Barta bounds for the even (0,1) level of charges 2 and 1 in a plane at R = 3

An electron in ℝ² has H = −½Δ − 2/r_A − 1/r_B in atomic units, with A and B fixed 3 apart. With ξ = (r_A+r_B)/3 and η = (r_B−r_A)/3, the even (0,1) state is f(ξ)g(η), where f has no node and g has one node. We enclose its energy E without any integral.

Bounds are rounded outwards (lower ones down, upper ones up). Gaps come from the printed bounds.

For E = −(2/9)p², 2r_Ar_B(H−E) acts on fg as the sum of
X = −(ξ²−1)∂² − ξ∂ + p²(ξ²−1) − 9ξ and Y = −(1−η²)∂² + η∂ + p²(1−η²) − 3η.
X's lowest eigenvalue α and Y's second β grow with p and cancel at this level, so α + β ≥ 0 at some p proves E ≥ −(2/9)p². Barta's inequality, applied between the nodes, keeps them within the ranges of Xf/f and Yg/g for trial functions with the right numbers of nodes. These ratios have poles unless Xf and Yg vanish at the nodes.

From below, take p = 3.49, t = (ξ−1)/(ξ+1) in [0,1), and f = (ξ+1)^(0.79) e^(−3.49ξ)h(t). Then Xf/f has the term (6.98×1.29 − 9)ξ ≥ 0.0042, and the rest is −5.9092 − 0.2291t − [t(1−t)²h″ + (0.5 − 14.38t − 0.08t²)h′]/h. Put h = exp(∫v dt) with v = 0.016. That makes the rest
−5.9172 + 0.0007t + 0.0018t² − 0.0003t³,
which runs from −5.9172 at t = 0 to −5.9149 at 1. Adding the ξ term's 0.0042, α ≥ −5.913.
Put g = (η−0.894)exp(∫v dη) with v = ℓ + (η−0.894)(3.436 + 0.993η), where ℓ ≈ 2.2265 has the least degree that makes Yg vanish at 0.894. Then Yg/g = 12.1801 − 3η − 12.1801η² − (1−η²)(3.2628 − 2.3220η + 4.8149η² + 5.0608η³ + 0.9860η⁴) + η(−0.8453 + 2.5483η + 0.993η²) − (1.8910 − 2.4670η − 6.872η² − 1.986η³), the last bracket coming from differentiating the factor (η−0.894). That is
7.0263 + 0.9437η − 4.3119η² − 4.4039η³ + 3.8288η⁴ + 5.0608η⁵ + 0.9860η⁶,
whose turning and end values are 5.9285 at η = −1, 5.9430 at −0.92, 5.9347 at −0.79, 7.0736 at 0.10, 5.9414 at 0.68 and 9.1299 at 1. So β ≥ 5.928, α + β ≥ 0.015, and E ≥ −(2/9)(3.49)² ≥ −2.707. Here and below, coefficients are shown rounded, but each step and value uses the exact ones.

From above, take p = 3.45, and f = (ξ+1)^(0.804) e^(−3.45ξ)h(t). Then Xf/f has the term (6.9×1.304 − 9)ξ ≤ −0.0024, and the rest is −5.9496 − 0.2444t − [t(1−t)²h″ + (0.5 − 14.192t − 0.108t²)h′]/h. Put h = exp(∫v dt) with v = 0.017. That makes the rest
−5.9581 − 0.0034t + 0.0024t² − 0.0003t³,
whose turning and end values are −5.9581 at t = 0, −5.9595 at 0.84 and −5.9594 at 1. Adding the ξ term's −0.0024, α ≤ −5.960.
Put g = (η−0.77)exp(∫v dη) with v = ℓ + (η−0.77)(2.637 + 0.776η), where ℓ ≈ 0.9457 has the least degree that makes Yg vanish at 0.77. Then Yg/g = 11.9025 − 3η − 11.9025η² − (1−η²)(3.2162 − 2.8728η + 2.4759η² + 3.1653η³ + 0.6022η⁴) + η(−1.0848 + 2.0395η + 0.776η²) − (2.8176 − 0.3394η − 5.274η² − 1.552η³)
= 5.8687 − 0.8726η − 3.8487η² − 3.7100η³ + 1.8737η⁴ + 3.1653η⁵ + 0.6022η⁶,
whose turning and end values are 5.9132 at η = −1, 5.9250 at −0.94, 5.8304 at −0.56, 5.9262 at −0.15, 2.6652 at 0.87 and 3.0785 at 1. So β ≤ 5.927, α + β ≤ −0.033, and E ≤ −(2/9)(3.45)² ≤ −2.645.

At p = 3.49, α's floor −5.913 becomes −6.14 without the coefficient 0.016. At p = 3.49, β's floor 5.928 becomes 3.54 with the node 0.894 at 0.844, 3.92 with the node 0.894 at 0.944, −0.58 without the coefficient 3.436 and 1.62 without the coefficient 0.993. Without (ξ+1)^(0.79), Xf/f would fall like −5.51ξ and give no bound.

Tuning p, the nodes and the polynomials in the two exponents, of the listed degrees in t and η, gives these bounds on E. It starts from a fit to the finite-difference results below. The slack is how far the floors lie under α and β at the true p.
degrees | lower | upper | gap/(−E) | slack under α, β | time
0, 1 | −9.50 | −1.29 | 306% | 0.2, 3 | 0.1 s
0, 2 | −2.96 | −2.46 | 19% | 0.2, 0.2 | 0.1 s
1, 3 | −2.695 | −2.667 | 1.0% | 4×10⁻⁶, 0.02 | 0.4 s
1, 4 | −2.6884 | −2.6788 | 0.36% | 4×10⁻⁶, 0.02 | 0.6 s
2, 5 | −2.6841 | −2.6788 | 0.20% | <10⁻⁶, 0.006 | 0.3 s
3, 7 | −2.68023 | −2.67966 | 0.021% | <10⁻⁶, 0.0003 | 0.4 s
4, 9 | −2.68017 | −2.67992 | 0.0093% | <10⁻⁶, 0.0002 | 0.2 s

Finite differences, uncertified, give E ≈ −2.68005 and α = −β ≈ −5.933, with g vanishing at η ≈ 0.857.